Charge transfer with four strictly correlated electrons on 9 sites of a body-centred cubic lattice

A finite lattice model has four electrons, at most one per site. With coordinates in units of 1/√3, the sites are A (4,2,0), B (1,1,1), C (3,1,1), D (5,1,1), E (3,3,1), F (0,0,2), G (4,0,2), H (2,2,2), J (5,1,3). The Coulomb pair energy 60/r is rounded to w = 60, 52, 37, 31, 30, 26, 24, 23, 21, 20 at squared distances r² = 1, 4/3, 8/3, 11/3, 4, 16/3, 19/3, 20/3, 8, 9. For 0 ≤ x ≤ 0.75 the mean occupations are ρ = A x, B 0.05 + x, C 0.75 − x, D 0.25, E 0.95 − x, F 0.6, G 0.2, H 0.75, J 0.45. A plan is a mixture of configurations (lists of occupied sites) with these means, and V(x) is the least mean repulsion of any plan.

The pair energies are
   B  C  D  E  F  G  H  J
A 31 60 60 60 21 37 37 31
B    52 26 37 60 31 60 23
C       52 52 31 60 60 37
D          37 20 60 31 52
E             24 31 60 30
F                26 37 20
G                   37 60
H                      31

Lower bounds. For a potential u on the sites, let c be the least of repulsion minus summed u over the 126 configurations. Averaging over a plan gives V(x) ≥ c + Σ u_i ρ_i(x), a line of slope u_A + u_B − u_C − u_E. Each u below is optimal at the stated x, and a configuration that attains c is in brackets.
1. At x = 0, u = (41, 37, 83, 28, 61, 0, 34, 76, 6) has c = 195 − 151 = 44 (AFGH) and Σuρ = 195.55 − 66x, so V ≥ 239.55 − 66x.
2. At x = 0.75, u = (29, 69, 66, 17, 30, 33, 18, 60, 0) has c = 246 − 191 = 55 (ABFH) and Σuρ = 154.1 + 2x, so V ≥ 209.1 + 2x.
3. Lines 1 and 2 cross at x ≈ 0.45, where u = (30, 62, 70, 15, 48, 25, 19, 70, 0) has c = 213 − 162 = 51 (ABHJ) and Σuρ = 176.25 − 26x, so V ≥ 227.25 − 26x.
4. Lines 1 and 3 cross at x ≈ 0.31, where u = (36, 37, 76, 21, 54, 0, 25, 76, 6) has c = 213 − 155 = 58 (ABHJ) and Σuρ = 180.1 − 57x, so V ≥ 238.1 − 57x.
5. Lines 2 and 3 cross at x ≈ 0.65, where u = (28, 69, 67, 15, 45, 33, 18, 74, 0) has c = 246 − 204 = 42 (ABFH) and Σuρ = 179.1 − 15x, so V ≥ 221.1 − 15x.
6. Lines 1 and 4 cross at x ≈ 0.16, where u = (34, 37, 76, 21, 54, 0, 27, 76, 6) has c = 195 − 137 = 58 (AFGH) and Σuρ = 180.5 − 59x, so V ≥ 238.5 − 59x.
7. Lines 3 and 5 cross at x ≈ 0.56, where u = (27, 62, 67, 15, 45, 25, 19, 67, 0) has c = 213 − 156 = 57 (ABHJ) and Σuρ = 168.9 − 23x, so V ≥ 225.9 − 23x.
8. Lines 2 and 5 cross at x ≈ 0.71, where u = (27, 69, 66, 15, 32, 33, 18, 62, 0) has c = 246 − 191 = 55 (ABFH) and Σuρ = 157 − 2x, so V ≥ 212 − 2x.

Upper bounds. At both ends, and wherever the highest line changes, a plan attains it:
x = 0: 0.2 CEFJ + 0.2 CEHJ + 0.2 EFGH + 0.15 CDEH + 0.1 CEFH + 0.05 BCEJ + 0.05 CDFH + 0.05 DEFH costs 0.2·194 + 0.2·270 + 0.2·215 + 0.15·292 + 0.1·264 + 0.05·231 + 0.05·231 + 0.05·209 = 239.55.
Lines 1 and 6, x = 1.05/7 = 0.15: 0.2 BCEJ + 0.2 CEHJ + 0.2 DEFH + 0.15 AFGH + 0.1 CEFH + 0.05 CDFH + 0.05 CEFJ + 0.05 EFGH costs 0.2·231 + 0.2·270 + 0.2·209 + 0.15·195 + 0.1·264 + 0.05·231 + 0.05·194 + 0.05·215 = 229.65.
Lines 6 and 4, x = 0.4/2 = 0.2: 0.25 BCEJ + 0.25 DEFH + 0.2 AFGH + 0.15 CEHJ + 0.1 CEFH + 0.05 CFHJ costs 0.25·231 + 0.25·209 + 0.2·195 + 0.15·270 + 0.1·264 + 0.05·216 = 226.7.
Lines 4 and 3, x = 10.85/31 = 0.35: 0.25 BCEJ + 0.25 DEFH + 0.2 AFGH + 0.15 ABHJ + 0.1 CEFH + 0.05 CFHJ costs 0.25·231 + 0.25·209 + 0.2·195 + 0.15·213 + 0.1·264 + 0.05·216 = 218.15.
Lines 3 and 7, x = 1.35/3 = 0.45: 0.25 ABHJ + 0.25 DEFH + 0.2 AFGH + 0.15 BCEJ + 0.1 BCEF + 0.05 CFHJ costs 0.25·213 + 0.25·209 + 0.2·195 + 0.15·231 + 0.1·256 + 0.05·216 = 215.55.
Lines 7 and 5, x = 4.8/8 = 0.6: 0.4 ABHJ + 0.2 AFGH + 0.15 BDEF + 0.1 BCEF + 0.1 DEFH + 0.05 CFHJ costs 0.4·213 + 0.2·195 + 0.15·204 + 0.1·256 + 0.1·209 + 0.05·216 = 212.1.
Lines 5 and 8, x = 9.1/13 = 0.7: 0.4 ABHJ + 0.25 BDEF + 0.2 AFGH + 0.1 ABFH + 0.05 CFHJ costs 0.4·213 + 0.25·204 + 0.2·195 + 0.1·246 + 0.05·216 = 210.6.
Lines 8 and 2, x = 2.9/4 = 0.725: 0.4 ABHJ + 0.225 BDEF + 0.2 AFGH + 0.1 ABFH + 0.025 AFHJ + 0.025 BCFJ + 0.025 BDFH costs 0.4·213 + 0.225·204 + 0.2·195 + 0.1·246 + 0.025·177 + 0.025·223 + 0.025·234 = 210.55.
x = 0.75: 0.4 ABHJ + 0.2 AFGH + 0.2 BDEF + 0.1 ABFH + 0.05 ABFJ + 0.05 BDFH costs 0.4·213 + 0.2·195 + 0.2·204 + 0.1·246 + 0.05·186 + 0.05·234 = 210.6.
Mixing neighbouring plans attains it in between, so V is exact throughout. Its greatest sag below its end-to-end chord is 7.89, and relative to that the largest gap was 71% with 2 lines, 17% with 3, 12% with 4, 4.1% with 5 or 6 and 0.97% with 7.

At a kink two potentials are optimal, so their difference stops a combination of counts n from fluctuating:
x | slope | in every optimal plan
0.15 | −66 → −59 | n(BFHJ) = 2
0.2 | −59 → −57 | n(A) − n(G) = 0
0.35 | −57 → −26 | n(BF) = 1
0.45 | −26 → −23 | n(ACEH) = 2
0.6 | −23 → −15 | 8n(F) + 7n(BH) + n(A) − n(G) = 15, and also n(BFH) = 2
0.7 | −15 → −2 | 13n(E) + 12n(H) + n(AC) = 13, and also n(EH) = 1
0.725 | −2 → 2 | n(AD) − n(EH) = 0
For any bias b between −57 and −26, V(x) − bx is least at x = 0.35.